Density-matrix conditions for a pentagonal prism in the Hubbard model

The 10 sites have one orbital each, and the 15 bonds are 1–2–3–4–5, 6–7–8–9–10, 1–5, 1–6, 2–7, 3–8, 4–9, 5–10 and 6–10. The Hamiltonian is H = −Σ tᵢⱼhᵢⱼ + U Σ nᵢ↑nᵢ↓, where hᵢⱼ = Σσ (c†ᵢσ cⱼσ + h.c.) hops along a bond. The hopping tᵢⱼ is −2 on 1–2, 1–5, 2–3, 3–4, 4–5, 6–7, 6–10, 7–8, 8–9 and 9–10, and −1 on the other bonds, with U = 4.

We bound E₀, the lowest energy of this finite lattice model with nine electrons and any spin, by minimizing ⟨H⟩ under conditions that every two-electron density matrix obeys. The dual solutions are verified in interval arithmetic.

Bounds are rounded outwards (lower ones down, upper ones up). Gaps, gains and their percentages come from the printed numbers.

The one-electron levels are −4.236 (twice), −2.236 (twice), 0.236 (twice), 2.236 (twice), 3 and 5, so nine free electrons leave an open shell, with one in the two orbitals at 0.236. The best determinant found gives E₀ ≤ −17.733 and a Lanczos vector of spin 1/2 over 52,920 determinants gives E₀ ≤ −18.955, a correlation energy of 1.222.

Averaged over spin rotations and the 20 permutations of the sites that preserve H, the one- and two-electron density matrices have 177 distinct entries, which fix ⟨H⟩ and are tied by ⟨Σnᵢ⟩ = 9 and ⟨c†c(Σnᵢ − 9)⟩ = 0. Condition D asks for ⟨A†A⟩ ≥ 0 for every combination A of products cc, which gives blocks of 55 singlet and 45 triplet pairs. Alone, it lets all 36 electron pairs take the ground state of two electrons with the one-body terms divided by 8. That energy is at least −0.9850 for a singlet and −1.0591 for a triplet, so E₀ ≥ 36×(−1.0591) = −38.1276. This puts 4.50 electrons in one orbital.

Q does the same for c†c†, and G for c†c less a constant, with 100 charge and 100 spin operators. T1 and T2 ask for ⟨A†A + AA†⟩ ≥ 0 with A made of ccc or of c†cc, in which three-electron terms cancel; T2 has 1000 spin-½ and 450 spin-3/2 operators. Symmetry splits the blocks further.

conditions | largest block | seconds | E₀ ≥ | gap/correlation energy
DQ | 18 | 0.1 | −21.929 | 243%
DG | 26 | 0.3 | −19.698 | 61%
DQG | 26 | 0.4 | −19.603 | 53%
DQG + T1 | 83 | 1.6 | −19.323 | 30%
DQG + T2 terms within a bond | 27 | 0.4 | −19.603 | 53%
DQG + T2 terms on any two sites | 72 | 0.7 | −19.596 | 52%
DQG + T1 + T2 | 252 | 27 | −19.192 | 19%
DQG at Sᶻ = ½, without the spin average | 52 | 3.0 | −19.363 | 33%

The optima found violate the missing conditions by these lowest eigenvalues, for A with a unit vector of coefficients over distinct products of spin orbitals.

optimum | Q (singlet, triplet) | G (charge, spin) | T1 (spin ½, 3/2) | T2 (spin ½, 3/2)
D | −3.5, −1.2 | −16, −3.8 | −3.5, −1.2 | −16, −3.8
DQ | imposed | −0.25, −0.29 | −0.076, −0.034 | −0.37, −0.33
DG | −0.051, −0.0046 | imposed | −0.049, −0.021 | −0.055, −0.023
DQG | imposed | imposed | −0.020, −0.020 | −0.028, −0.022
DQG + T1 | imposed | imposed | imposed | −0.0099, −0.0092

A most violated T2 operator at the DQG optimum has 1%, 48% and 51% of its weight on one, two and three sites. Of the 0.411 that T1 and T2 gain together, T1 alone brings 68% and T2 within bonds 0%. Taking one block out of DQG lowers its unrounded bound by 0.439 for G's spin block, 0.172 for D's singlets, 0.130 for G's charge block, 0.080 for Q's singlets and 0.013 for D's triplets, and by under 0.001 for Q's triplets. Some of the uncertified optimal moments compare with the symmetry-averaged trial state's as follows.

moment | DQ | DQG | all five | trial state
⟨n₁↑n₁↓⟩ | 0.049 | 0.109 | 0.124 | 0.135
⟨h₁₂⟩ | −1.152 | −1.145 | −1.153 | −1.166
⟨h₁₆⟩ | −0.172 | −0.212 | −0.217 | −0.207
⟨S₁·S₂⟩ | −0.456 | −0.232 | −0.213 | −0.201
⟨S₁·S₆⟩ | −0.002 | −0.005 | −0.003 | 0.001
natural occupation 4 | 1.931 | 1.900 | 1.906 | 1.927
natural occupation 5 | 0.500 | 0.542 | 0.544 | 0.534
natural occupation 6 | 0.500 | 0.542 | 0.544 | 0.534

As U varies, the first three rungs give these lower bounds.

U | best determinant | trial spin | E₀ ≤ | DQ | DG | DQG | last gap/correlation energy
−4 | −33.732 | 1/2 | −34.917 | −146.636 | −36.039 | −35.881 | 81%
1 | −23.656 | 1/2 | −23.733 | −24.157 | −23.798 | −23.785 | 68%
2 | −21.668 | 1/2 | −21.978 | −23.191 | −22.209 | −22.170 | 62%
4 | −17.733 | 1/2 | −18.955 | −21.929 | −19.698 | −19.603 | 53%
8 | −11.344 | 1/2 | −14.683 | −20.529 | −16.562 | −16.344 | 50%
16 | −7.116 | 1/2 | −10.500 | −19.222 | −13.988 | −13.426 | 86%